Error bounds on the dipole moment μ_z of quartet BC

BC has a bond of 1.48 Å, with z pointing from B to C. Ĥ is the Coulomb Hamiltonian of 7 electrons (4 more are frozen) in 8 orbitals: 3σ² 4σ² 5σ¹ 1π² of Hartree–Fock (ROHF) in cc-pVTZ, and the 3 virtual combinations closest to the STO-3G space. Its rounded integrals define a finite-basis problem, not the continuum one. Energies are in mEh, with totals counted from E(ROHF) = −62.321 Eh. The spin-averaged Fock levels are 3σ −876 (64% on C), 4σ −445 (59% on B), 5σ −214 (54% on C), 1π −193 (75% on C), 2π 252 (75% on B) and 6σ 742 (57% on B). Percentages are uncertified weights of orbitals on atoms and, below, of vectors in excitations i → a of the ROHF determinant (only the largest are listed).

ψ is the lowest of 352 ⁴A₂ states (in C₂v), and A is the dipole moment μ_z, Σqz over all charges q, about the centre of nuclear charge (in D). Operators are projected on these states. Atomic orbitals are the valence STO-3G functions, projected on the active orbitals and Löwdin-orthogonalized. Enclose ⟨A⟩ in ψ from the means E, a and standard deviations σ, Δ of Ĥ, A in trial states φ: configuration interaction truncated by excitation rank. A sharp floor under the second level may be used. Bounds are rounded outwards. Widths are taken from the printed bounds; other table entries, intermediate steps and diagnostics use unrounded values.

As an exception, ratios quoted in the text come from the printed numbers. Bounds on sin θ are rounded up, and the worst-case cos θ down.

The one-electron matrix of A has the rounded eigenvalues −5.62, −3.06 (×2), −1.58, 2.22, 3.74 (×2), 6.8, and the frozen electrons add 1.29. Filling the unrounded ones from either end with 5 up spins and 2 down spins gives A₋ = −18.6 ≤ A ≤ A₊ = 26.8. Shell by shell, ROHF gives 1.292 (frozen electrons) − 2×0.944 (3σ) + 2×1.526 (4σ) + 0.390 (5σ) − 2×1.569 (1π) ≈ −0.29. The determinant's Δ² = 5.08² (4σ → 5σ) + 2×2.82² (1π → 2π) + 2.68² (5σ → 6σ) + 2×0.803² (3σ → 6σ) + 0.718² (3σ → 5σ) ≈ 7.12², and its σ² = 290² is 16% 4σ 1π → 5σ 2π, 14% 3σ 1π → 2π 6σ and 10% 4σ → 6σ. The second ⁴A₂ level (78% 4σ → 5σ), rounded down, is β = −1. A verified Cholesky factorization of Ĥ − β plus a rank-one term proves that only ψ lies below it (this step needs the whole matrix, and is not timed below).

Write ψ = φ cos θ + χ sin θ, with χ ⊥ φ. Any admixture of levels above β adds to the spread of φ's energy, so (Temple, Eckart) tan θ ≤ σ/(β − E), which for CISDT is 58.47/(−1 + 83.2): at worst, sin θ = 0.580 and cos θ = 0.8146. If B ⪰ 0 has mean b in φ, Cauchy–Schwarz gives ⟨B⟩ ≥ ⟨ψ|B|φ⟩²/b ≥ (b cos θ − Δ sin θ)²/b for a positive bracket (Weinhold). Here a = −0.94 and Δ = 5.500. For B = A + 18.6 the bracket is 17.66×0.8146 − 5.500×0.580 = 11.20, so ⟨A⟩ ≥ −18.6 + 11.20²/17.66 ≈ −11.5. For B = 26.8 − A the bracket is 27.74×0.8146 − 5.500×0.580 = 19.41, so ⟨A⟩ ≤ 26.8 − 19.41²/27.74 ≈ 13.3.

The same steps for each trial state, with the milliseconds taken to find it, give:
φ | dimension | ms | E | σ | a | Δ | sin θ ≤ | lower | upper
ROHF | 1 | <0.1 | 0.0 | 290 | −0.292 | 7.12 | no bound, as E > β | – | –
CIS | 14 | 0.4 | −10.3 | 265 | −0.56 | 6.75 | 1.000 | A₋ | A₊
CISD | 83 | 0.6 | −79.0 | 101 | −0.67 | 5.72 | 0.792 | −16.3 | 21.4
CISDT | 220 | 3 | −83.2 | 58.5 | −0.94 | 5.50 | 0.580 | −11.5 | 13.3
CISDTQ | 330 | 7 | −84.8 | 9.18 | −0.92 | 5.45 | 0.109 | −2.3 | 0.6

Every interval contains the ROHF value, −0.29, so the direction of the correlation shift is not decided. The sign of ⟨A⟩ is left open. The width at CISDTQ is 4.6 times 0.627, the distance from ROHF's −0.292 to the uncertified true −0.919.

Diagonalization (uncertified) gives E₀ = −84.82 and ⟨A⟩ = −0.919, and locates the slack. For some of the trial states, the table compares the bound on sin θ that an exact E₀ would allow with the true value, and then shows what the error χ is made of and how much it changes ⟨A⟩:
φ | E − E₀ | Eckart's √((E − E₀)/(β − E₀)) | true sin θ | χ | unsigned cosine of χ and (A − a)φ | linear term, sin 2θ ⟨χ, Aφ⟩ | ⟨A⟩ − a
CISDT | 1.6 | 0.14 | 0.031 | 89% quadruples | 0.057 | 0.019 | 0.022
CISDTQ | 0.028 | 0.019 | 0.0031 | 97% 5-fold excitations | 0.064 | −0.0022 | −0.0021

At CISDTQ, the bound on sin θ is 35 times the truth: it allows for an error only 83.8 above E₀, while the root-mean-square excitation is 2950. For CISDTQ, (A − a)φ is 85% singles and χ mainly 5-fold excitations, and taking the two as parallel overstates the linear term 16-fold.

With CISDTQ's sin θ ≤ 0.109, other observables are bounded too:
observable | range | ROHF | a | Δ | lower | upper
valence population of B, the number of electrons in its atomic orbitals | [1, 6] | 2.89 | 2.93 | 0.800 | 2.73 | 3.14
occupation of 2π, the number of electrons in that shell | [0, 4] | 0 | 0.13 | 0.388 | 0.05 | 0.26

Varying B–C, with new orbitals, CISDTQ gives:
B–C | β − E | σ | sin θ ≤ | range | a | Δ | lower | upper
1.30 Å | 72 | 7.13 | 0.0984 | [−17, 24.8] | −0.9 | 5.14 | −2.1 | 0.4
1.48 Å | 84 | 9.18 | 0.109 | [−18.6, 26.8] | −0.9 | 5.45 | −2.3 | 0.6
1.70 Å | 93 | 9.06 | 0.0971 | [−20.8, 29.8] | −0.4 | 5.70 | −1.8 | 1.0
2.00 Å | 107 | 9.85 | 0.0913 | [−23.6, 33.9] | −1.3 | 5.95 | −2.6 | 0.1
2.40 Å | 91 | 8.13 | 0.0885 | [−27.6, 39.7] | −1.9 | 6.21 | −3.2 | −0.4